Boundary terms in a cluster bound for the Hubbard model on a two-dimensional net with hexagons and four sites per cell at n = 1

Spin-½ electrons move on an infinite two-dimensional lattice with sites A, B, C and D in each cell. Each cell's bonds, with the far end's cell offset in brackets, are of four types:
  α: A–B, B–D(1,1)
  β: A–C, C–D
  γ: A–D(1,0)
  δ: C–C(0,1)
Coordination numbers are 3 for A and D, 2 for B, and 4 for C.

  H = −Σ_bonds t T_ij + Σ_sites (U/2) q_i²,

with T_ij = Σ_σ (c†_iσ c_jσ + h.c.) and q_i = n_i − 1. Here t = 1 and U = 8. There is n = 1 electron per site, and e is the ground-state energy per site.

Take the cluster A00 B00 C00 C01 D10 D11, with sites numbered 1 to 6 in that order. Sites are named by position, so B10 is site B of cell (1,0). Which equalities between the means of equivalent operators raise its lower bound on e most, starting from equal weights?

Bounds are rounded outwards (lower ones down, upper ones up). Gaps and percentages come from the printed numbers.

Averaging a ground state over the lattice's symmetries keeps its energy and gives equivalent terms equal means. The equivalent sites are A ~ D. So if a cluster operator h has the same total coefficient, for each type of term, as one cell of H, then 4e = ⟨h⟩, which is at least the lowest level λ of h over all sectors of particle number and Sᶻ. Particle–hole symmetry makes a chemical potential unnecessary. A cluster's means refer to the lowest state of h, or to a mixture if there are several. The cluster has the bonds α 12 26, β 13, γ 15, δ 34. Equal weights give
  h = −(T_12 + T_15 + T_26 + T_34) − 2 T_13 + (8/3)(q_1² + q_5² + q_6²) + 4 q_2² + 2(q_3² + q_4²),
and e ≥ −0.8974. The largest sector has 400 states. Some of the means that should agree are (uncertified)
  q_1² 0.270, q_5² 0.065, q_6² 0.075;
  q_3² 0.277, q_4² 0.090;
  T_12 0.362, T_26 1.018.

Upper bounds come from trial states. Uncorrelated sites, filled at random so as to minimize just the on-site terms, have energy 0. A Hartree–Fock state in a doubled cell (local spins up to 0.47, hardly any net spin) gives e ≤ −0.3630. Separate strips holding 11/12 of the bonds, in matrix-product states of bond dimension 120, give e ≤ −0.3991. A gap is the distance from a lower bound to −0.3991, relative to the energy 0.3991 gained over the uncorrelated sites.

If operators F and G are equivalent in the lattice, a multiple of F − G may be added to h, and the best one forces ⟨F⟩ = ⟨G⟩. We write S_i for the spin at i, P_ij = c†_i↑ c†_i↓ c_j↓ c_j↑ + h.c., X_ij = Σ_σ (c†_iσ c_jσ + h.c.)(n_i,−σ − ½) and Y_ij = Σ_σ (c†_iσ c_jσ + h.c.)(n_i,−σ − n_j,−σ)². For the five types of operator whose means disagree most, among simple ones on up to three orbitals, imposing just the most violated relation gives
  Y_26 − Y_12, with mean 0.744: e ≥ −0.8565;
  T_26 − T_12, with mean 0.656: e ≥ −0.8653;
  S_1·S_2 − S_2·S_6, with mean 0.596: e ≥ −0.8386;
  q_1² T_26 − q_6² T_12, with mean 0.237: e ≥ −0.8432;
  q_1² − q_5², with mean 0.205: e ≥ −0.8064.
Each step below makes such trials and keeps the best, reoptimizing all coefficients. An arrow is a translation, and ~ another symmetry.
step | F | G | their sites | ⟨F⟩, ⟨G⟩ before | both after | lower bound | its rise as a share of the starting gap
1 | q_1² | q_5² | A00 ~ D10 | 0.270, 0.065 | 0.205 | −0.8064 | 18%
2 | q_6² S_1·S_2 | q_1² S_2·S_6 | D11 A00 B00 ~ A00 B00 D11 | −0.002, −0.133 | −0.022 | −0.7188 | 18%
3 | q_3² | q_4² | C00 → C01 | 0.237, 0.135 | 0.215 | −0.6966 | 4.5%
4 | q_5² | q_6² | D10 → D11 | 0.188, 0.051 | 0.145 | −0.6886 | 1.6%
5 | T_26 | T_12 | B00 D11 ~ A00 B00 | 0.926, 0.477 | 0.713 | −0.6563 | 6.5%
6 | S_1·S_2 | S_2·S_6 | A00 B00 ~ B00 D11 | −0.344, −0.426 | −0.378 | −0.6551 | 0.2%
7 | X_46 | X_35 | C01 D11 → C00 D10 | 0.035, −0.003 | 0.009 | −0.6541 | 0.2%
8 | P_35 | P_46 | C00 D10 → C01 D11 | −0.008, −0.019 | −0.009 | −0.6537 | 0.1%
9 | Y_26 | Y_12 | B00 D11 ~ A00 B00 | 0.635, 0.624 | 0.629 | −0.6532 | 0.1%
10 | q_3 q_5 | q_4 q_6 | C00 D10 → C01 D11 | −0.009, −0.015 | −0.010 | −0.6531 | 0.02%
11 | X_61 | X_16 | D11 A00 ~ A00 D11 | −0.007, −0.012 | −0.010 | −0.6530 | 0.02%

Steps 2, 6, 7, 8, 9, 10 and 11 bring in operators that h did not contain. Rounded to three decimals, the final certificate adds to h
  4.497(q_1² − q_5²) + 0.286(q_6² S_1·S_2 − q_1² S_2·S_6) + 2.124(q_3² − q_4²) + 2.433(q_5² − q_6²) + 0.049(T_26 − T_12) + 0.186(S_1·S_2 − S_2·S_6) + 0.182(X_46 − X_35) + 0.41(P_35 − P_46) + 0.42(Y_26 − Y_12) + 0.208(q_3 q_5 − q_4 q_6) + 0.122(X_61 − X_16).
With 0, 1, 2, … electrons the lowest levels are about 16.00, 7.49, 1.97, −1.77, −2.45, −2.612, −2.612, −2.612, −2.45, −1.77, 1.97, 7.49, 16.00. The proved minimum gives e ≥ −2.6123/4 ≥ −0.6531. A separate certificate, not shown, has less rounded coefficients, and its own minimum over all particle numbers gives −0.6530.

Optimizing the weights of H's terms imposes 4 relations and gives −0.6566. Whole families add to that:
family | more relations | lower bound | share of that gap closed
+ S_i·S_j | 2 | −0.6549 | 0.7%
+ X_ij | 3 | −0.6557 | 0.3%
+ P_ij | 2 | −0.6558 | 0.3%
+ q_i q_j | 2 | −0.6559 | 0.3%
+ q_i² q_j² | 2 | −0.6562 | 0.2%
+ q_k² S_i·S_j | 1 | −0.6563 | 0.1%
+ Y_ij | 1 | −0.6564 | 0.1%
+ the families on up to two orbitals together | 12 | −0.6530 | 1.4%
+ the families on up to three orbitals together | 14 | −0.6529 | 1.4%
The single families' largest mismatches at the optimized weights are S_1·S_2 −0.338 against S_2·S_6 −0.430; X_46 0.020 against X_35 −0.004; P_35 −0.009 against P_46 −0.017; q_3 q_5 −0.009 against q_4 q_6 −0.017; q_4² q_6² 0.039 against q_3² q_5² 0.034; q_6² S_1·S_2 −0.049 against q_1² S_2·S_6 −0.056; Y_26 0.607 against Y_12 0.597.
The family q_k² T_ij, with one relation, gains next to nothing alone and has no row. The last row took 0.3 s from a warm start, and the eleven chosen relations reach 99.96% of its gain over their starting point.

The gap 0.2538 of the best bound splits among the terms of H by the difference of their uncertified means:
term | coefficient per site | mean in the bound | in the best trial state | part of the gap
q_i² on A and D | 2 | 0.14154 | 0.08956 | −0.1040
q_i² on B | 1 | 0.10241 | 0.07189 | −0.0305
q_i² on C | 1 | 0.19197 | 0.09985 | −0.0921
T_ij on α bonds | −0.5 | 0.73451 | 0.60140 | 0.0666
T_ij on β bonds | −0.5 | 0.75294 | 0.41408 | 0.1694
T_ij on γ bonds | −0.25 | 0.68114 | 0.51714 | 0.0410
T_ij on δ bonds | −0.25 | 1.26531 | 0.45181 | 0.2034

Result: −0.6529 ≤ e ≤ −0.3991, a gap of 64%. The lower bound comes from adding the families on up to three orbitals together, by a separate certificate that is not shown. The best mean-field energy found, −0.3630, is too high by 0.0361 to 0.2899.